Stacking of close-packed layers, with J₁, J₂, J₄ and K

An infinite stack of close-packed layers has each layer in position A, B or C, unlike the one below. Let σᵢ = +1 if the step to layer i is A→B, B→C or C→A, and −1 otherwise. The energy is the sum over i of w = −J₁σᵢ₋₁σᵢ − J₂σᵢ₋₂σᵢ − J₄σᵢ₋₄σᵢ − Kσᵢ₋₅σᵢ₋₃σᵢ₋₂σᵢ. Bound the least energy per layer, E₀, over all sequences, for (J₁, J₂, J₄, K) = (−5, 5, −7, 8), (−5, 6, −8, 1) and (2, −6, −3, −1).

Call a layer h if its two neighbours have the same position, and c otherwise. Then σ changes sign exactly at the h layers, so the letters fix every term. A sequence is a walk v → v′ on 16 states, the last four symbols, and w(x) is the cost of appending x. For any function u, u(v′) − u(v) telescopes, so E₀ ≥ min [w + u(v′) − u(v)] over all steps. Any cycle's mean cost is an upper bound, and the best u reaches the minimum mean cycle.

For (−5, 5, −7, 8), no step is cheaper than appending h to cchh, so E₀ ≥ −5 − 5 − 7 − 8 = −25. Let fₖ(v) = min [w + fₖ₋₁(v′)], with f₀ = 0, be the least cost of k steps from v.

v | w(c) | w(h) | f₁ | f₂ | f₃ | f₄ | f₅
cccc | −1 | 1 | −1 | −10 | −35 | −40 | −41
ccch | 11 | −11 | −11 | −36 | −41 | −42 | −65
cchc | −15 | 15 | −15 | −16 | −29 | −40 | −65
cchh | 25 | −25 | −25 | −30 | −31 | −54 | −63
chcc | 1 | −1 | −1 | −14 | −25 | −50 | −55
chch | 9 | −9 | −9 | −18 | −23 | −40 | −49
chhc | 15 | −15 | −15 | −40 | −49 | −54 | −71
chhh | −5 | 5 | −5 | −6 | −29 | −38 | −47
hccc | 15 | −15 | −15 | −26 | −51 | −56 | −57
hcch | −5 | 5 | −5 | −20 | −25 | −34 | −49
hchc | 1 | −1 | −1 | −10 | −19 | −24 | −49
hchh | 9 | −9 | −9 | −14 | −31 | −40 | −47
hhcc | −15 | 15 | −15 | −30 | −41 | −66 | −71
hhch | 25 | −25 | −25 | −34 | −39 | −56 | −65
hhhc | −1 | 1 | −1 | −24 | −33 | −42 | −67
hhhh | 11 | −11 | −11 | −22 | −33 | −44 | −55

Cutting the walk into free pieces of k steps gives E₀ ≥ min fₖ/k = −25, −20, −17, −33/2, −71/5. Karp's algorithm finds the cycle (ccchhh) = 12H, which gives E₀ ≤ −12, leaving gaps of 48%, 30%, 19%, 17%, 8.1%. Gaps are relative to the full range of the energy per layer, from the minimum to the maximum mean cycle, 27. Take u = min [fₖ + 12k] over k = 0 to 5. Then no excess Δ = w + u(v′) − u(v) + 12 is negative:

v | u | Δ(c) | Δ(h)
cccc | 0 | 11 | 1
ccch | −12 | 30 | 0
cchc | −5 | 0 | 32
cchh | −13 | 34 | 0
chcc | −2 | 0 | 13
chch | 0 | 21 | 3
chhc | −16 | 25 | 0
chhh | 0 | 0 | 17
hccc | −15 | 42 | 0
hcch | 0 | 2 | 4
hchc | 0 | 11 | 11
hchh | 0 | 5 | 3
hhcc | −18 | 0 | 45
hhch | −13 | 50 | 0
hhhc | −7 | 0 | 7
hhhh | 0 | 16 | 1

Δ vanishes along chhh → hhhc → hhcc → hccc → ccch → cchh → chhh, which repeats (ccchhh), the polytype 12H with layers ABCABABACBAB, so E₀ = (J₄ − J₂ − 3K)/3 = −12. No other cycle ties. A cheapest fault, …(ccchhh) chhh (ccchhh)…, pays 7 on hhhc → hhch and 3 on hchh → chhh, or 10 in all. Now vary J₂ alone. As E₀ is concave, certificates at the crossings and limits (not shown) prove the whole table.

a ground state | E₀ | range
(ch) = 4H | J₂ − 1 | J₂ ≤ −33/2
(chh) = 9R | (J₂ − 36)/3 | −33/2 ≤ J₂ ≤ 5/2
(ccchhh) = 12H | (−31 − J₂)/3 | 5/2 ≤ J₂ ≤ 13/2
(h) = 2H | −6 − J₂ | J₂ ≥ 13/2

For (−5, 6, −8, 1), no step is cheaper than appending h to cchh, so E₀ ≥ −5 − 6 − 8 − 1 = −20.

v | w(c) | w(h) | f₁ | f₂ | f₃ | f₄
cccc | 6 | −6 | −6 | −10 | −30 | −32
ccch | 4 | −4 | −4 | −24 | −26 | −30
cchc | −10 | 10 | −10 | −18 | −26 | −30
cchh | 20 | −20 | −20 | −22 | −26 | −44
chcc | −8 | 8 | −8 | −16 | −20 | −40
chch | 18 | −18 | −18 | −36 | −38 | −42
chhc | 8 | −8 | −8 | −28 | −46 | −48
chhh | 2 | −2 | −2 | −6 | −24 | −42
hccc | 8 | −8 | −8 | −12 | −32 | −34
hcch | 2 | −2 | −2 | −22 | −24 | −28
hchc | −8 | 8 | −8 | −16 | −28 | −30
hchh | 18 | −18 | −18 | −20 | −24 | −42
hhcc | −10 | 10 | −10 | −18 | −22 | −42
hhch | 20 | −20 | −20 | −38 | −40 | −44
hhhc | 6 | −6 | −6 | −26 | −44 | −46
hhhh | 4 | −4 | −4 | −8 | −22 | −40

So E₀ ≥ min fₖ/k = −20, −19, −46/3, −12. Karp's algorithm finds the cycle (chhh) = 8H, which gives E₀ ≤ −21/2, leaving gaps of 40%, 36%, 21%, 6.4%. Gaps are relative to the full range, 47/2. Take u = min [fₖ + (21/2)k] over k = 0 to 4. Then no excess Δ = w + u(v′) − u(v) + 21/2 is negative:

v | u | Δ(c) | Δ(h)
cccc | 0 | 33/2 | 3/2
ccch | −3 | 35/2 | 0
cchc | 0 | 1/2 | 11/2
cchh | −19/2 | 51/2 | 0
chcc | 0 | 2 | 35/2
chch | −15 | 87/2 | 0
chhc | −29/2 | 33 | 0
chhh | 0 | 0 | 17/2
hccc | −1/2 | 19 | 0
hcch | −1 | 27/2 | 0
hchc | 0 | 5/2 | 7/2
hchh | −15/2 | 43/2 | 0
hhcc | 0 | 0 | 39/2
hhch | −17 | 95/2 | 0
hhhc | −25/2 | 29 | 0
hhhh | 0 | 2 | 13/2

Δ vanishes along chhh → hhhc → hhch → hchh → chhh, which repeats (chhh), the polytype 8H with layers ABCBCBAB, so E₀ = (J₁ + 2J₄)/2 = −21/2. No other cycle ties. A cheapest fault, …(chhh) hchhh (chhh)…, pays 17/2 on chhh → hhhh and 2 on hhhh → hhhc, or 21/2 in all. Now vary J₂ alone.

a ground state | E₀ | range
(ch) = 4H | 7 + J₂ | J₂ ≤ −37/2
(chh) = 9R | (J₂ − 16)/3 | −37/2 ≤ J₂ ≤ −31/2
(chhh) = 8H | −21/2 | −31/2 ≤ J₂ ≤ 25/2
(h) = 2H | 2 − J₂ | J₂ ≥ 25/2

For (2, −6, −3, −1), no step is cheaper than appending c to ccch, so E₀ ≥ −2 − 6 − 3 − 1 = −12.

v | w(c) | w(h) | f₁ | f₂ | f₃ | f₄ | f₅ | f₆ | f₇
cccc | 8 | −8 | −8 | −20 | −22 | −26 | −28 | −36 | −38
ccch | −12 | 12 | −12 | −14 | −18 | −20 | −28 | −30 | −36
cchc | 2 | −2 | −2 | −6 | −8 | −16 | −18 | −24 | −26
cchh | −6 | 6 | −6 | −12 | −18 | −18 | −22 | −28 | −36
chcc | 0 | 0 | 0 | −10 | −18 | −20 | −24 | −26 | −34
chch | −4 | 4 | −4 | −4 | −8 | −14 | −22 | −24 | −28
chhc | 6 | −6 | −6 | −12 | −12 | −16 | −22 | −30 | −32
chhh | −10 | 10 | −10 | −18 | −24 | −24 | −28 | −34 | −42
hccc | 6 | −6 | −6 | −18 | −20 | −24 | −26 | −34 | −36
hcch | −10 | 10 | −10 | −12 | −16 | −18 | −26 | −28 | −34
hchc | 0 | 0 | 0 | −4 | −10 | −18 | −20 | −24 | −26
hchh | −4 | 4 | −4 | −10 | −16 | −20 | −20 | −26 | −34
hhcc | 2 | −2 | −2 | −12 | −16 | −18 | −22 | −28 | −32
hhch | −6 | 6 | −6 | −6 | −10 | −16 | −24 | −26 | −30
hhhc | 8 | −8 | −8 | −14 | −14 | −18 | −24 | −32 | −34
hhhh | −12 | 12 | −12 | −20 | −26 | −26 | −30 | −36 | −44

So E₀ ≥ min fₖ/k = −12, −10, −26/3, −13/2, −6, −6, −44/7. Karp's algorithm finds the cycle (ccch) = 8H, which gives E₀ ≤ −4, leaving gaps of 50%, 38%, 29%, 16%, 13%, 13%, 14%. Gaps are relative to the full range, 16. Take u = min [fₖ + 4k] over k = 0 to 7. Then no excess Δ = w + u(v′) − u(v) + 4 is negative:

v | u | Δ(c) | Δ(h)
cccc | −12 | 12 | 0
ccch | −8 | 0 | 16
cchc | 0 | 0 | 0
cchh | −8 | 0 | 4
chcc | −6 | 0 | 4
chch | −2 | 0 | 4
chhc | −6 | 12 | 0
chhh | −14 | 0 | 12
hccc | −10 | 8 | 0
hcch | −6 | 0 | 12
hchc | −2 | 0 | 4
hchh | −6 | 0 | 0
hhcc | −4 | 0 | 0
hhch | −4 | 0 | 8
hhhc | −8 | 16 | 0
hhhh | −16 | 0 | 16

Δ vanishes along ccch → cchc → chcc → hccc → ccch, which repeats (ccch), the polytype 8H with layers ABCABACB, so E₀ = (2J₄ − J₁)/2 = −4. Other cycles, such as (ccchch) = 18R, have no excess either. In all, 7 steps on 6 states lie on such cycles. The largest eigenvalue of their adjacency matrix is the root 1.1510 of x⁶ − x² − 1, whose logarithm, 0.141, is the residual entropy per layer. Now vary K alone.

a ground state | E₀ | range
(cccchchhhhch) = 36R | K − 1 | K ≤ −6
(cccchchhhch) = 22H | (9K − 23)/11 | −6 ≤ K ≤ −25/6
(ccchchhhch) = 20H | (3K − 15)/5 | −25/6 ≤ K ≤ −5/2
(ccchch) = 18R | (K − 11)/3 | −5/2 ≤ K ≤ −1
(ccch) = 8H | −4 | −1 ≤ K ≤ 1/3
(cch) = 6H | (−11 − 3K)/3 | K ≥ 1/3